The order of the low levels of LiHeH⁴⁺ (isosceles triangle with apex angle 120°, R = 1.25 bohr)

Two electrons move in the continuum around fixed nuclei: He and H are each a distance R from Li, at an angle of 120°, where R = 1.25. In atomic units Ĥ = h₁ + h₂ + 1/r₁₂, with h = −∇²/2 − 2/r_He − 3/r_Li − 1/r_H. Energies omit the nuclear repulsion, 3/1.25 + 6/1.25 + 2/2.165 ≈ 8.124. The point group is Cs, with He at (0.95, 0, 0), Li at (−0.27, −0.24, 0) and H at (−1.09, 0.71, 0). Levels are numbered 1¹A′, 2¹A′, … in each sector. How much of their order can be proved?

Bounds are rounded outwards (lower ones down, upper ones up). Gaps come from the printed numbers.

The states of h below −1.35 are counted by the eigenvalues above 1 of its Birman–Schwinger kernel. Expanding that in 1518 Sturmians, with a bound on the rest, shows that eigenvalue number 15 is at most 0.966, so there are only 14: 10×a′ + 4×a″. Gaussian orbitals |i⟩ approximate those, and 8×a′ + 3×a″ more allow for correlation. Bounds on their residuals prove h ≥ Σ eᵢ|i⟩⟨i| − 1.35(1 − P), where P projects on all 25. These are the main ones used below, with their radius about the centre of charge, their mean inverse distance from each kind of centre (which shows where they sit) and their e:

orbital | √⟨r²⟩ | ⟨1/r_He⟩ | ⟨1/r_Li⟩ | ⟨1/r_H⟩ | e
1a′ | 0.660 | 0.88 | 2.92 | 0.79 | −6.958
2a′ | 1.13 | 2.10 | 1.03 | 0.53 | −4.549
3a′ | 1.37 | 0.61 | 0.99 | 1.28 | −3.356
1a″ | 1.36 | 0.73 | 0.94 | 0.62 | −3.005
4a′ | 1.7 | 0.62 | 0.92 | 0.68 | −2.735
5a′ | 1.8 | 0.80 | 0.73 | 0.61 | −2.201

Without repulsion a configuration has its bare energy, the sum of its e. A state with an electron outside P is only known to lie above −6.958 − 1.35 = −8.308, a ceiling on every bound from these orbitals. Bazley's projection restores part of the repulsion: by Cauchy–Schwarz, 1/r₁₂ is at least the operator that is (Q r₁₂ Q)⁻¹ on a set Q of configurations and 0 elsewhere, so that replacement lowers every level. Here Q holds all 625 products, and the true Ĥ in the same space gives upper bounds (17 s). Each gap is relative to the level's distance below the one-electron ion at −6.955.

level | leading configuration (uncertified) | its bare energy | lower | upper | gap
1¹A′ | (1a′)² 95% | −6.958 − 6.958 = −13.916 | −12.381 | −12.249 | 2.5%
1³A′ | 1a′ 2a′ over 99% | −6.958 − 4.549 = −11.507 | −10.733 | −10.717 | 0.43%
2¹A′ | 1a′ 2a′ 94% | −6.958 − 4.549 = −11.507 | −10.519 | −10.451 | 1.9%
2³A′ | 1a′ 3a′ 98% | −6.958 − 3.356 = −10.314 | −9.559 | −9.540 | 0.74%
3¹A′ | 1a′ 3a′ 95% | −6.958 − 3.356 = −10.314 | −9.437 | −9.385 | 2.1%
1³A″ | 1a′ 1a″ 97% | −6.958 − 3.005 = −9.963 | −9.203 | −9.184 | 0.85%
1¹A″ | 1a′ 1a″ 94% | −6.958 − 3.005 = −9.963 | −9.115 | −9.077 | 1.8%
3³A′ | 1a′ 4a′ 97% | −6.958 − 2.735 = −9.693 | −9.002 | −8.984 | 0.89%
4¹A′ | 1a′ 4a′ 92% | −6.958 − 2.735 = −9.693 | −8.918 | −8.873 | 2.3%
4³A′ | 1a′ 5a′ 77% | −6.958 − 2.201 = −9.159 | −8.565 | −8.537 | 1.8%
5¹A′ | 1a′ 5a′ 70% | −6.958 − 2.201 = −9.159 | −8.560 | −8.531 | 1.8%

The same calculation puts every other level at −8.465 or above, so exactly 6·1 + 5·3 = 21 states lie lower, counting each level's spin and spatial degeneracy. The proved order is 1¹A′ < 1³A′ < 2¹A′ < 2³A′ < 3¹A′ < 1³A″ < 1¹A″ < 3³A′ < 4¹A′ < {4³A′, 5¹A′}, with overlapping enclosures in braces.

Separate Temple–Lehmann bounds with correlated Gaussians narrow 1¹A′ to [−12.2592048, −12.2591475], 1³A′ to [−10.719017, −10.718883], 2¹A′ to [−10.45829, −10.45767] and 1³A″ to [−9.188352, −9.187682].

Where one configuration makes up at least half of both a triplet and a singlet of the same symmetry, the best of these enclosures test Hund's rule. The means are those of the pure configuration in each spin:

configuration | levels | ⟨r₁₂⟩ | ⟨1/r₁₂⟩ | singlet − triplet | lower level
1a′ 2a′ | 1³A′, 2¹A′ | 1.41, 1.23 | 0.804, 1.09 | [0.260593, 0.261347] | triplet
1a′ 3a′ | 2³A′, 3¹A′ | 1.46, 1.33 | 0.801, 0.998 | [0.103, 0.174] | triplet
1a′ 1a″ | 1³A″, 1¹A″ | 1.45, 1.32 | 0.815, 0.980 | [0.072682, 0.111352] | triplet
1a′ 4a′ | 3³A′, 4¹A′ | 1.59, 1.52 | 0.740, 0.902 | [0.066, 0.129] | triplet
1a′ 5a′ | 4³A′, 5¹A′ | 1.78, 1.75 | 0.663, 0.725 | [−0.023, 0.034] | undecided